Lower bounds from smaller clusters, for charges (+3, +1, −1, −1, −2) of masses (5, 3, 1, 1, 1)

Five point charges move in continuous three-dimensional space, with H = Σ pᵢ²/2mᵢ + Σᵢ<ⱼ qᵢqⱼ/rᵢⱼ and ħ = 1. Particles 1 to 5 have charges +3, +1, −1, −1, −2 and masses 5, 3, 1, 1, 1. E is the bottom of the spectrum, at zero total momentum, with identical particles symmetric in space. Labels such as 13 name groups of particles. Bound E by splitting H.

Bounds are rounded outwards (lower ones down, upper ones up). Gaps, and percentages of them, come from the printed numbers.

If H is split into pieces, E is at least the sum of their ground energies. An attraction −g/r with kinetic energy νk²/2, where the momentum k is conjugate to the separation, has the ground energy −g²/(2ν). An isolated pair has ν = 1/mᵢ + 1/mⱼ:
attracting pairs | g | ν | energy alone
13, 14 | 3 | 1.2 | −3.75
15 | 6 | 1.2 | −15
23, 24 | 1 | 4/3 | −0.375
25 | 2 | 4/3 | −1.5

Drop the repulsions (12, 34, 35, 45) and divide each particle's kinetic energy equally among its attractions. Rounded down, the pairs get ν₁₃ = ν₁₄ = ν₁₅ = 17/30; ν₂₃ = ν₂₄ = ν₂₅ = 11/18, so E ≥ −½[2 × 9/(17/30) + 36/(17/30) + 2 × 1/(11/18) + 4/(11/18)] ≥ −52.557. Better, particle 1 gives all to 15; 2 gives all to 25; 3 gives 0.75 to 13 and 0.25 to 23; 4 gives 0.75 to 14 and 0.25 to 24; 5 gives 0.95 to 15 and 0.05 to 25. Then ν₁₃ = ν₁₄ = 0.75; ν₁₅ = 1.15; ν₂₃ = ν₂₄ = 0.25; ν₂₅ = 0.3833, and E ≥ −½[2 × 9/0.75 + 36/1.15 + 2 × 1/0.25 + 4/0.3833] ≥ −36.871.

At zero total momentum p₁ can be eliminated, and any combination Σcₙpₙ with cⱼ − cᵢ = 1 (and c₁ = 0) is conjugate to the separation of i and j. A semidefinite program picks
k₁₃ = 0.162p₂ + p₃ + 0.093p₄ + 0.05p₅, ν₁₃ = 0.998
k₁₄ = 0.162p₂ + 0.093p₃ + p₄ + 0.05p₅, ν₁₄ = 0.998
k₁₅ = 0.264p₂ + 0.154p₃ + 0.154p₄ + p₅, ν₁₅ = 1.14
k₂₃ = −0.37p₂ + 0.63p₃ − 0.052p₄ − 0.027p₅, ν₂₃ = 0.383
k₂₄ = −0.37p₂ − 0.052p₃ + 0.63p₄ − 0.027p₅, ν₂₄ = 0.383
k₂₅ = −0.703p₂ − 0.139p₃ − 0.139p₄ + 0.297p₅, ν₂₅ = 0.598
To three decimals, Σνk² is 0.532p₂² + 1.198p₃² + 1.198p₄² + 1.198p₅² + 0.399p₂·p₃ + 0.399p₂·p₄ + 0.4p₂·p₅ + 0.398p₃·p₄ + 0.399p₃·p₅ + 0.399p₄·p₅, and twice the kinetic energy is 0.533p₂² + 1.2p₃² + 1.2p₄² + 1.2p₅² + 0.4p₂·p₃ + 0.4p₂·p₄ + 0.4p₂·p₅ + 0.4p₃·p₄ + 0.4p₃·p₅ + 0.4p₄·p₅. Unrounded, the latter minus the former is positive semidefinite. So E ≥ −½[2 × 9/0.998 + 36/1.14 + 2 × 1/0.383 + 4/0.598] ≥ −30.763.

A triple can also keep part of a repulsion. Each takes a positive part of the kinetic form, which fixes its three ν (rounded here, with their shares of the isolated values; the rest of each is spent in triples that lack that pair). Its energy is at least inf (hφ)/φ for its Hamiltonian h and any φ > 0 (Barta). Here log φ is a polynomial of 255 terms in compactified distances, and Bernstein expansions verify the infimum. With optimized shares:
134: potential −0.42/r₁₃ − 0.42/r₁₄ + 0.46/r₃₄, with ν₁₃ = 0.2435 (20%), ν₁₄ = 0.2435 (20%), ν₃₄ = 0.1604 (8.0%). Its pair 13 alone would have −0.3622, and the triple is above −0.3667.
135 (and likewise 145): potential −2.19/r₁₃ − 1.83/r₁₅ + 2/r₃₅, with ν₁₃ = 0.6089 (51%), ν₁₅ = 0.3611 (30%), ν₃₅ = 0.6251 (31%). Its pair 15 alone would have −4.637, and the triple is above −4.7522.
234: potential −0.46/r₂₃ − 0.46/r₂₄ + 0.54/r₃₄, with ν₂₃ = 0.3783 (28%), ν₂₄ = 0.3783 (28%), ν₃₄ = 0.0253 (1.3%). Its pair 23 alone would have −0.2797, and the triple is above −0.2820.
123 (and likewise 124): potential −0.39/r₁₃ − 0.54/r₂₃ + 0.48/r₁₂, with ν₁₃ = 0.3101 (26%), ν₂₃ = 0.4858 (36%), ν₁₂ = 0.0282 (5.3%). Its pair 23 alone would have −0.3001, and the triple is above −0.3077.
125: potential −2.34/r₁₅ − 2/r₂₅ + 2.04/r₁₂, with ν₁₅ = 0.4777 (40%), ν₂₅ = 0.6248 (47%), ν₁₂ = 0.0503 (9.4%). Its pair 15 alone would have −5.731, and the triple is above −5.7537.
No attraction goes to 235 or 245. So E ≥ −0.3667 − 2 × 4.7522 − 0.2820 − 2 × 0.3077 − 5.7537 ≥ −16.523.

From above, 300 correlated Gaussians give E ≤ −15.987, in ball arithmetic. Relative to that energy:
pieces | E ≥ | gap | seconds
pairs, equal shares | −52.557 | 229% | –
pairs, tuned shares | −36.871 | 131% | –
pairs, mixed momenta | −30.763 | 92% | 0.03
triples | −16.523 | 3.4% | 83
Thus −16.523 ≤ E ≤ −15.987, from the row for triples. Triples close 96% of the gap that pairs leave.

The rest is uncertified. The triples' own trial energies add up to −16.440, so up to about 15% of their gap comes from bounding them, and the rest from the splitting. With the repulsions dropped, the best triples would give about −30.0. In the Gaussian state the repulsion is 1.49 (12), 0.469 (34) and 3.22 (35, 45), or 35% of the pairs' gap of 14.776. Each triple's mean in that state exceeds its bound. The last column is the loss, relative to |E|, of the best splitting without that triple and its copies.
triple | mean | excess, over all copies | loss without it
134 | −0.3017 | 0.0650 | 1.1%
135 (×2) | −4.6554 | 0.1936 | 32%
234 | −0.1807 | 0.1013 | 1.3%
123 (×2) | −0.2527 | 0.1100 | 4.0%
125 | −5.6888 | 0.0649 | 19%

The relaxations' optimal ⟨1/r⟩, beside the Gaussian state's:
pairs | coupling | pairs' optimum | triples' optimum | Gaussians
12 | +3 | dropped | 0.51 | 0.495
13, 14 | −3 | 3.01 | 1.1 | 0.877
15 | −6 | 5.26 | 4.8 | 4.94
23, 24 | −1 | 2.61 | 0.82 | 0.631
25 | −2 | 3.34 | 0.60 | 0.498
34 | +1 | dropped | 0.36 | 0.469
35, 45 | +2 | dropped | 0.86 | 0.806